The magnetization curve of the spin-½ Heisenberg chain of edge-sharing pentagons

Each cell n ∈ ℤ has spins aₙ, bₙ and cₙ of length ½ (ħ = 1), and

H = H₀ − h Sᶻ_total, with H₀ = Σₙ [aₙ·bₙ₊₁ + bₙ·cₙ + cₙ·aₙ₊₁ + aₙ·bₙ].

Bound M, the ground state's Sᶻ per cell, for h ≥ 0.

Bounds on energies, M and h are rounded outwards (lower ones down, upper ones up). Widths come from the printed bounds.

Let e(h) be the ground-state energy per cell. At h = 1.6, the translates of

K = a₂·b₃ + 0.7 b₂·c₂ + 0.3 b₃·c₃ + 0.3 c₁·a₂ + 0.7 c₂·a₃ + 0.5 a₂·b₂ + 0.5 a₃·b₃ − aᶻ₂ − 0.6 aᶻ₃ − 0.6 bᶻ₂ − bᶻ₃ − 0.1 cᶻ₁ − 1.4 cᶻ₂ − 0.1 cᶻ₃

add up to H. The lowest sectors of K begin at −1.946 for total Sᶻ = −½ (35 states), −2.0363 for ½ (35), −2.019 for 3/2 (21) and −1.957 for 5/2 (7). So e(1.6) ≥ −2.037.

Below, L ≤ e comes in the same way from clusters of up to ten spins, with the best added operator that cancels between translates. These are separate certificates, which are not printed, and L(1.6) = −1.938 improves on the bound from K. A matrix-product state with ⟨H₀⟩ ≤ ε and magnetization m (both rounded safely) gives e ≤ U = ε − hm, rounded up. Reversing all spins shows that M ≥ 0 for h > 0. A ground state at h is a trial state at h′, so (h′ − h)M ≤ U(h) − L(h′), and the best h′ on each side gives the last column. A cluster certificate proves M = 1.5 for h > 2.544.

h | ε | m | U | L | proved M
0 | −1.4003 | 0 | −1.4003 | −1.465 | within ±0.19
0.2 | −1.3932 | 0.0685 | −1.4069 | −1.468 | 0 to 0.26
0.4 | −1.3712 | 0.1417 | −1.4278 | −1.481 | 0 to 0.33
0.6 | −1.3314 | 0.2209 | −1.4639 | −1.512 | 0 to 0.41
0.8 | −1.2642 | 0.3166 | −1.5174 | −1.559 | 0.09 to 0.52
1 | −1.0937 | 0.5 | −1.5937 | −1.626 | 0.20 to 0.58
1.2 | −1.0937 | 0.5 | −1.6937 | −1.723 | 0.33 to 0.62
1.4 | −1.0937 | 0.5 | −1.7937 | −1.826 | 0.41 to 0.72
1.6 | −0.8065 | 0.6949 | −1.9183 | −1.938 | 0.48 to 0.82
1.8 | −0.6164 | 0.8073 | −2.0695 | −2.081 | 0.65 to 0.91
2 | −0.443 | 0.8986 | −2.2402 | −2.2501 | 0.79 to 0.99
2.2 | −0.2303 | 1 | −2.4303 | −2.4382 | 0.90 to 1.08
2.4 | 0.0277 | 1.1109 | −2.6384 | −2.6444 | 1.00 to 1.31
2.6 | 1 | 1.5 | −2.9 | −2.9 | 1.5

The trial states stay at m ≈ 1/2 (1/3 of saturation) from h = 1 to 1.4, but with U − L up to 0.0323 there, M is held only loosely. The trial state at h = 1 has, averaged over n, ⟨aᶻₙ⟩ = −0.086, ⟨bᶻₙ⟩ = 0.292, ⟨cᶻₙ⟩ = 0.293, ⟨aₙ·bₙ₊₁⟩ = −0.360, ⟨bₙ·cₙ⟩ = −0.025, ⟨cₙ·aₙ₊₁⟩ = −0.452 and ⟨aₙ·bₙ⟩ = −0.256.

At h = 1.2, the rows 1 and 1.6 give (−1.626 + 1.6937)/0.2 ≤ M ≤ (−1.6937 + 1.938)/0.4. That interval depends on the cluster (a run of sites in the order a₁, b₁, c₁, a₂, …) as follows. The row c₁…c₃ beats the −2.037 of K on the same cluster, because K has only simple weights and no other added operator.

best of up to three clusters of each length, by the sum of both L | L(1) | L(1.6) | M(1.2) | width, as a part of saturation | time
a₁…b₂ | −1.899 | −2.103 | 0 to 1.03 | 69% | 0.1 s
a₁…c₂ | −1.802 | −2.064 | 0 to 0.93 | 62% | 0.2 s
c₁…c₃ | −1.683 | −1.986 | 0.05 to 0.74 | 46% | 0.2 s
b₁…c₃ | −1.658 | −1.962 | 0.17 to 0.68 | 34% | 0.6 s
a₁…c₃ | −1.653 | −1.953 | 0.20 to 0.65 | 30% | 2 s
first table (up to 10 spins) | −1.626 | −1.938 | 0.33 to 0.62 | 19% | 12 s

The rounded table can't prove an exactly flat plateau, but it limits how wide one can be. A state of magnetization M has ⟨H₀⟩ ≥ L + hM for every row of the first table. To be a ground state it must lie at or below every trial energy, which is possible only between the fields listed here for chosen values of M.

M | ⟨H₀⟩ ≥ | lowest h | highest h
0 | −1.465 | 0 | (−1.3314 + 1.465)/0.2209 ≤ 0.61
1/2 | −1.123 | (−1.123 + 1.2642)/(0.5 − 0.3166) ≥ 0.76 | (−0.8065 + 1.123)/(0.6949 − 0.5) ≤ 1.63
1 | −0.2382 | (−0.2382 + 0.443)/(1 − 0.8986) ≥ 2.01 | (0.0277 + 0.2382)/(1.1109 − 1) ≤ 2.40